Making a bootstrap see the offset charge of a Cooper-pair box with Josephson energy −0.5 cos φ

An island has H = 4(n − g)² + V in units of e²/2C, with V = −0.5 cos φ and offset charge g = 0.3. The phase has period 2π, and n = −i d/dφ counts Cooper pairs, with no cut-off. Bound the ground energy E₀.

Bounds, including those on the charging energy, ε and the shift, are rounded outwards (lower ones down, upper ones up). Gaps and percentages come from the printed numbers.

The charging energy is 4n² − 2.4n + 0.36. With u = exp(iφ), n − g has the same commutators as n, so squares alone can't prove more than the ground energy at g = 0. But charges are integers, which makes P = n(n − 1) nonnegative.

Subtracting
  2.2n(n − 1)
leaves the charging energy 1.8n² − 0.2n + 0.36, which is at least 0.3544 for all real n. Its offset can only raise the energy, so E₀ ≥ 0.3544 + min ε, where ε is the local energy of any exp F under 1.8n² + V. Take
  F = 0.23 cos φ
  ∂F = −0.23 sin φ
  ε = −0.04761 − 0.086 cos φ + 0.04761 cos 2φ
A sum of squares proves ε ≥ −0.115, so E₀ ≥ 0.2394. With more harmonics,
  F = 0.27 cos φ − 0.01 cos 2φ
  ε = −0.06597 − 0.00428 cos φ − 0.00639 cos 2φ − 0.00972 cos 3φ + 0.00036 cos 4φ
Now ε ≥ −0.087, so E₀ ≥ 0.2674. On the charge states −1, 0, 1, 2,
  H = [6.76, −0.25, 0, 0; −0.25, 0.36, −0.25, 0; 0, −0.25, 1.96, −0.25; 0, 0, −0.25, 11.56],
and the vector (0.04, 1, 0.15, 0) gives E₀ ≤ 0.31239.

Level L imposes ⟨O†O⟩ ≥ 0 on products of up to L of V's exponentials, or up to L − 1 and one charge, and ⟨O†PO⟩ ≥ 0 on products of up to L − 1. The duals are checked exactly. The gap is the distance to the best upper bound, relative to the shift E₀(g) − E₀(0) ≈ 0.343.

L | free moments | lower bound without P | with P | gap | seconds
1 | 5 | −0.060 | 0.240 | 0.21 | 0.01
2 | 11 | −0.03115 | 0.31179 | 0.0013 | 0.02
3 | 17 | −0.0310397 | 0.3122417 | 5.2×10⁻⁶ | 0.02

A trial state with |n| ≤ 30 gives E₀ ≤ 0.3122435. At g = 0, the last bound without P and a similar trial state put E₀(0) in [−0.0310397, −0.0310393], so the shift lies in [0.3432810, 0.3432832].

kept at level 2 (selected cases) | lower bound | part of the full gain
no P | −0.0312 | 0%
only ⟨P⟩ ≥ 0 | 0.2867 | 92.7%
everything | 0.3117 | 100%

The last optimum without P has ⟨n⟩ = g and ⟨n(n − 1)⟩ = −0.20, which no integer charge allows.

As the offset varies:

g | E₀, from level 2 and a trial state
0.1 | [0.00753, 0.00770]
0.2 | [0.12295, 0.12321]
0.4 | [0.55934, 0.55988]
0.5 | [0.742335, 0.742429]